BC₃²²⁺ as two crossed pairs: a lower bound from the local energy, built term by term

An electron moves around these fixed nuclei, with positions (x, y, z) in bohr:
  1: charge 5 at (0.335, 0, 0.403)
  2: charge 6 at (0.035, 0.3, −0.319)
  3: charge 6 at (0.035, −0.3, −0.319)
  4: charge 6 at (−0.265, 0, 0.403)
E is the ground-state energy. In atomic units, without the constant repulsion between the nuclei, H = −∇²/2 + V, where V is the sum over the nuclei of −(charge)/(distance from the nucleus). Write Δ for ∇².
A variational calculation with many Gaussians gives E ≈ −44.54 (computed). The task is to prove a lower bound without a basis set.

Terms that are alike share a coefficient, and are written as sums:
  Σ is over all the nuclei
  Σ_A is over nucleus 1
  Σ_B is over nuclei 2 and 3
  Σ_C is over nucleus 4
  Σ_K is over the pair (1, 4), 0.60 apart
  Σ_M is over the pairs (1, 2) and (1, 3), 0.84 apart
  Σ_N is over the pairs (2, 4) and (3, 4), 0.84 apart
  Σ_T is over the triple (1, 2, 3)
  Σ_U is over the triples (1, 2, 4) and (1, 3, 4)
Inside a sum, a, b and d are the electron's distances from the first, second and third nucleus. So |∇a| = 1 and Δa = 2/a, and c = ∇a·∇b is the cosine of the angle between the directions to the two nuclei. Also r² = x² + y² + z².

The local energy of φ = exp(−S) is
  W = Hφ/φ = V + ΔS/2 − |∇S|²/2.
For any state ψ, integration by parts gives ⟨ψ|H − W|ψ⟩ = ∫|∇ψ − ψ∇φ/φ|²/2 ≥ 0, so E ≥ inf W (Barta's inequality). Here S must be finite inside the region. It may have cusps, but no kink across a surface, which would add a delta function to W. W is concave in the coefficients of S, so optimizing them is a convex problem with one constraint for each configuration, and only a few constraints are active. Adding a multiple of f to S changes W at the rate Δf/2 − ∇S·∇f. It can raise the best bound by at most its coefficient times the sum of these rates, weighted by the active constraints' Lagrange multipliers. Limits are for ε → 0⁺. Where W diverges, the constraint is that its leading coefficient is not negative, and the rates are those of that coefficient. The rates use the printed coefficients. Multipliers and optimized values are only computed. The multipliers add up to 1, apart from those where W diverges, and negligible ones are left out. “Proved” means that W ≥ the bound was verified for all configurations by interval arithmetic on boxes, with 1/r as a coordinate far away, and with each pole bounded through its coefficient. Proved bounds are rounded down, and the gaps and their percentages come from the bounds and E as printed.

Start with S = α Σ_A(a) + β Σ_B(a) + γ Σ_C(a), a product of orbitals on all the nuclei. W's poles at the nuclei must not be negative, so α ≥ 5, β ≥ 6 and γ ≥ 6. But far away all the ∇a are parallel, so |∇S|² tends to at least 529, and the best bound is only −529/2. S needs each cusp only near its own nucleus.

Each new term comes from a scan of simple ones, with additive constants sized from the variational calculation. Every candidate in turn is added, with all the coefficients roughly optimized, and one is picked by how close its bound comes to the computed E, with a penalty for a long formula. The other candidates shown are sampled afterwards, favouring those that gain, but leaving out any that beat it or nearly tie. Pairs of the candidates shown are tried too, though some may be skipped. A pair is kept only if it looks clearly better than those tried that include the term picked and have no tiny coefficient. The search also tries dropping a term that it added earlier, or changing any additive constant in it. These tries are reported only when they are adopted.

Round 1. About 350 candidates are tried for a term δf, including these:
  f = Σ_N(b/(0.3 + a)), Δf = Σ_N(2/(b(0.3 + a)) − 2b/(a(0.3 + a)²) − 2c/(0.3 + a)² + 2b/(0.3 + a)³).
  f = (x³ − 3xy²)/(0.05 + r²)³, Δf = −54x³/(0.05 + r²)⁴ + 162xy²/(0.05 + r²)⁴ + 48r²x³/(0.05 + r²)⁵ − 144r²xy²/(0.05 + r²)⁵.
  f = z²/√(0.2 + r²), Δf = −7z²/((0.2 + r²)√(0.2 + r²)) + 3r²z²/((0.2 + r²)²√(0.2 + r²)) + 2/√(0.2 + r²).
  f = ln(0.5 Σ_A(exp(−3a)) + Σ_B(exp(−3a)) + Σ_C(exp(−3a))).
  f = Σ_K(ln(a + b)), Δf = Σ_K(2/(a(a + b)) + 2/(b(a + b)) − 2(1 + c)/(a + b)²).
With all the coefficients optimized again:
  f | best δ | bound
  Σ_N(b/(0.3 + a)) | −1.7 | −115.2
  (x³ − 3xy²)/(0.05 + r²)³ | no gain (meaning under about 1% of what is left to gain)
  z²/√(0.2 + r²) | no gain
  ln(0.5 Σ_A(exp(−3a)) + Σ_B(exp(−3a)) + Σ_C(exp(−3a))) | −2.9 | −46.4
  Σ_K(ln(a + b)) | 0.98 | −206.5
Keep ln(0.5 Σ_A(exp(−3a)) + Σ_B(exp(−3a)) + Σ_C(exp(−3a))), so that S = α Σ_A(a) + β Σ_B(a) + γ Σ_C(a) + δ ln(0.5 Σ_A(exp(−3a)) + Σ_B(exp(−3a)) + Σ_C(exp(−3a))).
With δ = −2.9, γ = −0.25, β = −0.36 and α = −0.04, E ≥ −46.42 is proved, which leaves a gap of 1.9 to the computed E.
At the optimum, the active constraints are:
  (1) (−0.117, 0.278, −0.303), 0.15 from nucleus 2: multiplier 0.62
  (2) (0.43, 0, 0.35), 0.11 from nucleus 1: multiplier 0.23
  (3) (0.18, 0.27, −0.24), 0.17 from nucleus 2: multiplier 0.15

Round 2. About 350 candidates are tried for a term ηf, including these:
  f = Σ_K(1/(a + b)), Δf = Σ_K(−2/(a(a + b)²) − 2/(b(a + b)²) + 4(1 + c)/(a + b)³).
  f = Σ_K(ab/(a + b)), Δf = Σ_K(2a/(b(a + b)) + 2b/(a(a + b)) + 2c/(a + b) − 2a(2 + c)/(a + b)² − 2b(2 + c)/(a + b)² + 4ab(1 + c)/(a + b)³).
  f = Σ_U(abd/(a + b + d)³).
  f = ln(Σ_A(exp(−6a)) + Σ_B(exp(−6a)) + 0.1 Σ_C(exp(−6a))).
  f = x/√(0.2 + r²), Δf = 3r²x/((0.2 + r²)²√(0.2 + r²)) − 5x/((0.2 + r²)√(0.2 + r²)).
  f = ln(Σ_A(exp(−5a)) + 5 Σ_B(exp(−5a)) + Σ_C(exp(−5a))).
  f = Σ_N((a − b)⁴), Δf = Σ_N(8(a − b)³/a − 8(a − b)³/b + 24(1 − c)(a − b)²).
With all the coefficients optimized again:
  f | rates at (1), (2), (3) | weighted sum | best η | bound
  Σ_K(1/(a + b)) | 0.88, 10, −0.57 | 2.8 | 0.054 | −46.32
  Σ_K(ab/(a + b)) | −0.018, 1.5, 0.96 | 0.48 | 0.79 | −46.30
  Σ_U(abd/(a + b + d)³) | −0.10, 0.26, −0.16 | −0.026 | no gain
  ln(Σ_A(exp(−6a)) + Σ_B(exp(−6a)) + 0.1 Σ_C(exp(−6a))) | −2.5, −17, −0.83 | −5.6 | −0.12 | −46.05
  x/√(0.2 + r²) | 9.7, −8.0, −9.5 | 2.7 | 0.24 | −46.30
  ln(Σ_A(exp(−5a)) + 5 Σ_B(exp(−5a)) + Σ_C(exp(−5a))) | −1.7, −5.9, −0.76 | −2.5 | −0.29 | −45.89
  Σ_N((a − b)⁴) | 7.4, 0.34, 4.2 | 5.3 | 0.084 | −46.06
Keep ln(Σ_A(exp(−5a)) + 5 Σ_B(exp(−5a)) + Σ_C(exp(−5a))), so that S = α Σ_A(a) + β Σ_B(a) + γ Σ_C(a) + δ ln(0.5 Σ_A(exp(−3a)) + Σ_B(exp(−3a)) + Σ_C(exp(−3a))) + η ln(Σ_A(exp(−5a)) + 5 Σ_B(exp(−5a)) + Σ_C(exp(−5a))).
With η = −0.3, δ = −2.1, γ = −0.03, β = −0.1 and α = 0.1, E ≥ −45.93 is proved, which leaves a gap of 1.4.
At the optimum, the active constraints are:
  (1) (0.11, 0, −0.07), 0.40 from nuclei 2 and 3: multiplier 0.45
  (2) (−0.3753, 0, 0.3254), 0.13 from nucleus 4: multiplier 0.29
  (3) (−0.08, 0.32, −0.39), 0.14 from nucleus 2: multiplier 0.14
  (4) (0.436, 0, 0.405), 0.10 from nucleus 1: multiplier 0.12

Round 3. About 350 candidates are tried for a term ζf, including these:
  f = ln(Σ(1/(0.3 + a²))), for which, with m for the sum, ∇m = Σ((−2a/(0.3 + a²)²)∇a), Δm = Σ(8a²/(0.3 + a²)³ − 6/(0.3 + a²)²) and Δf = Δm/m − |∇m|²/m².
  f = Σ_B(√(0.2 + a²)), Δf = Σ_B(3/√(0.2 + a²) − a²/((0.2 + a²)√(0.2 + a²))).
  f = Σ_N((a − b)²), Δf = Σ_N(12 − 4a/b − 4b/a − 4c).
  f = z²/(0.2 + r²)², Δf = 2/(0.2 + r²)² − 28z²/(0.2 + r²)³ + 24r²z²/(0.2 + r²)⁴.
  f = Σ_B(√(0.05 + a²)), Δf = Σ_B(3/√(0.05 + a²) − a²/((0.05 + a²)√(0.05 + a²))).
  f = ln(Σ(1/(0.03 + a²))), for which, with m for the sum, ∇m = Σ((−2a/(0.03 + a²)²)∇a), Δm = Σ(8a²/(0.03 + a²)³ − 6/(0.03 + a²)²) and Δf = Δm/m − |∇m|²/m².
  f = Σ_N((a − b)²/(a + b)²), Δf = Σ_N(4(a − b)/(a(a + b)²) − 4(a − b)/(b(a + b)²) + 4(1 − c)/(a + b)² − 4(a − b)²/(a(a + b)³) − 4(a − b)²/(b(a + b)³) + 12(1 + c)(a − b)²/(a + b)⁴).
With all the coefficients optimized again:
  f | rates at (1), (2), (3), (4) | weighted sum | best ζ | bound
  ln(Σ(1/(0.3 + a²))) | −2.5, 0.37, 1.2, 1.4 | −0.68 | −0.51 | −45.69
  Σ_B(√(0.2 + a²)) | 2.5, 0.35, −0.15, −5.3 | 0.57 | 0.32 | −45.81
  Σ_N((a − b)²) | 6.3, 0.97, −1.6, 3.9 | 3.4 | 0.052 | −45.78
  z²/(0.2 + r²)² | 20, 11, −4.5, 7.3 | 12 | 0.0019 | −45.87
  Σ_B(√(0.05 + a²)) | 2.6, 0.20, 0.046, −5.9 | 0.53 | 0.37 | −45.79
  ln(Σ(1/(0.03 + a²))) | 3.5, −6.4, −3.6, −21 | −3.3 | −0.026 | −45.82
  Σ_N((a − b)²/(a + b)²) | 6.0, 4.8, 3.7, 1.9 | 4.8 | 0.043 | −45.75
Keep ln(Σ(1/(0.3 + a²))), so that S = α Σ_A(a) + β Σ_B(a) + γ Σ_C(a) + δ ln(0.5 Σ_A(exp(−3a)) + Σ_B(exp(−3a)) + Σ_C(exp(−3a))) + η ln(Σ_A(exp(−5a)) + 5 Σ_B(exp(−5a)) + Σ_C(exp(−5a))) + ζ ln(Σ(1/(0.3 + a²))).
With ζ = −0.5, η = −0.24, δ = −2.23, γ = −0.2, β = −0.3 and α = −0.02, E ≥ −45.73 is proved, which leaves a gap of 1.2.
At the optimum, the active constraints are:
  (1) (−0.387, 0, 0.302), 0.16 from nucleus 4: multiplier 0.4
  (2) (0.14, 0, −0.07), 0.40 from nuclei 2 and 3: multiplier 0.33
  (3) (−0.18, 0.3, −0.37), 0.22 from nucleus 2: multiplier 0.18
  (4) (0.38, 0, 0.39), 0.047 from nucleus 1: multiplier 0.09

Round 4. About 340 candidates are tried for a term κf, including these:
  f = Σ_U(ln(a + b + d)).
  f = ln(Σ_A(exp(−5a)) + 0.1 Σ_B(exp(−5a)) + Σ_C(exp(−5a))).
  f = x/√(0.2 + r²).
  f = Σ_U(1/(a + b + d)).
  f = ln(Σ_A(exp(−3a)) + 0.2 Σ_B(exp(−3a)) + Σ_C(exp(−3a))).
  f = √(0.2 + r²), Δf = 3/√(0.2 + r²) − r²/((0.2 + r²)√(0.2 + r²)).
With all the coefficients optimized again:
  f | rates at (1), (2), (3), (4) | weighted sum | best κ | bound
  Σ_U(ln(a + b + d)) | −6.9, 7.9, −7.7, 8.6 | −0.77 | −0.049 | −45.66
  ln(Σ_A(exp(−5a)) + 0.1 Σ_B(exp(−5a)) + Σ_C(exp(−5a))) | 0.87, −6.0, 14, −69 | −5.3 | −0.085 | −45.51
  x/√(0.2 + r²) | 9.0, −6.8, 8.3, −8.6 | 2.1 | 0.030 | −45.65
  Σ_U(1/(a + b + d)) | 5.2, −4.6, 4.1, −3.9 | 0.95 | 0.043 | −45.66
  ln(Σ_A(exp(−3a)) + 0.2 Σ_B(exp(−3a)) + Σ_C(exp(−3a))) | 2.2, −4.3, 7.9, −35 | −2.3 | −0.16 | −45.57
  √(0.2 + r²) | −0.29, 2.7, −1.7, −1.7 | 0.32 | 1.6 | −45.46
Keep √(0.2 + r²), so that S = α Σ_A(a) + β Σ_B(a) + γ Σ_C(a) + δ ln(0.5 Σ_A(exp(−3a)) + Σ_B(exp(−3a)) + Σ_C(exp(−3a))) + η ln(Σ_A(exp(−5a)) + 5 Σ_B(exp(−5a)) + Σ_C(exp(−5a))) + ζ ln(Σ(1/(0.3 + a²))) + κ√(0.2 + r²).
With κ = 1.6, ζ = −0.34, η = −0.24, δ = −2.42, γ = −0.8, β = −0.77 and α = −0.37, E ≥ −45.49 is proved, which leaves a gap of 0.95.
At the optimum, the active constraints are:
  (1) (0.32, 0, −0.18), 0.44 from nuclei 2 and 3: multiplier 0.441
  (2) (−0.091, 0.289, −0.339), 0.13 from nucleus 2: multiplier 0.38
  (3) (−0.2, 0.15, 0.4), 0.16 from nucleus 4: multiplier 0.13
  (4) (−0.29, 0, 0.35), 0.059 from nucleus 4: multiplier 0.04
  (5) (0.37, 0, 0.39), 0.037 from nucleus 1: multiplier 0.009

Round 5. About 340 candidates are tried for a term νf, including these:
  f = Σ_N(1/(a² + b²)), Δf = Σ_N(−12/(a² + b²)² + 8a²/(a² + b²)³ + 8b²/(a² + b²)³ + 16abc/(a² + b²)³).
  f = ln(Σ_A(exp(−5a)) + 0.1 Σ_B(exp(−5a)) + Σ_C(exp(−5a))).
  f = Σ_T(abd/(a + b + d)²).
One more from the sample is left out, because its weighted sum of rates is unreliable.
With all the coefficients optimized again:
  f | rates at (1), (2), (3), (4), (5) | weighted sum | best ν | bound
  Σ_N(1/(a² + b²)) | 17, 3.5, 7.0, −25, 18 | 8.9 | 0.029 | −45.30
  ln(Σ_A(exp(−5a)) + 0.1 Σ_B(exp(−5a)) + Σ_C(exp(−5a))) | 2.6, 1.3, −1.8, −54, −96 | −1.6 | −0.042 | −45.43
  Σ_T(abd/(a + b + d)²) | −0.31, 0.096, −0.0084, −0.020, 4.4 | −0.063 | no gain
Keep Σ_N(1/(a² + b²)), so that S = α Σ_A(a) + β Σ_B(a) + γ Σ_C(a) + δ ln(0.5 Σ_A(exp(−3a)) + Σ_B(exp(−3a)) + Σ_C(exp(−3a))) + η ln(Σ_A(exp(−5a)) + 5 Σ_B(exp(−5a)) + Σ_C(exp(−5a))) + ζ ln(Σ(1/(0.3 + a²))) + κ√(0.2 + r²) + ν Σ_N(1/(a² + b²)).
With ν = 0.03, κ = 2.3, ζ = −0.3, η = −0.23, δ = −2.53, γ = −0.97, β = −0.95 and α = −0.5, E ≥ −45.35 is proved, which leaves a gap of 0.81.

So far, S = −0.5 Σ_A(a) − 0.95 Σ_B(a) − 0.97 Σ_C(a) − 2.53 ln(0.5 Σ_A(exp(−3a)) + Σ_B(exp(−3a)) + Σ_C(exp(−3a))) − 0.23 ln(Σ_A(exp(−5a)) + 5 Σ_B(exp(−5a)) + Σ_C(exp(−5a))) − 0.3 ln(Σ(1/(0.3 + a²))) + 2.3√(0.2 + r²) + 0.03 Σ_N(1/(a² + b²))
gives E ≥ −45.35. The gap is 1.8% of the binding energy, −E.

The search went further. Those steps are left out, as each gained little or was not proved, but they did lead to a better bound. The best one proved is E ≥ −45.23, which leaves a gap of 0.69, and comes from
  S = −0.61 Σ_A(a) − 1.16 Σ_B(a) − 1.23 Σ_C(a) − 2.67 ln(0.5 Σ_A(exp(−3a)) + Σ_B(exp(−3a)) + Σ_C(exp(−3a))) − 0.2 ln(Σ_A(exp(−5a)) + 5 Σ_B(exp(−5a)) + Σ_C(exp(−5a))) − 0.26 ln(Σ(1/(0.3 + a²))) + 3√(0.2 + r²) + 0.03 Σ_N(1/(a² + b²)) + 0.016 Σ_M(1/(a² + b²)).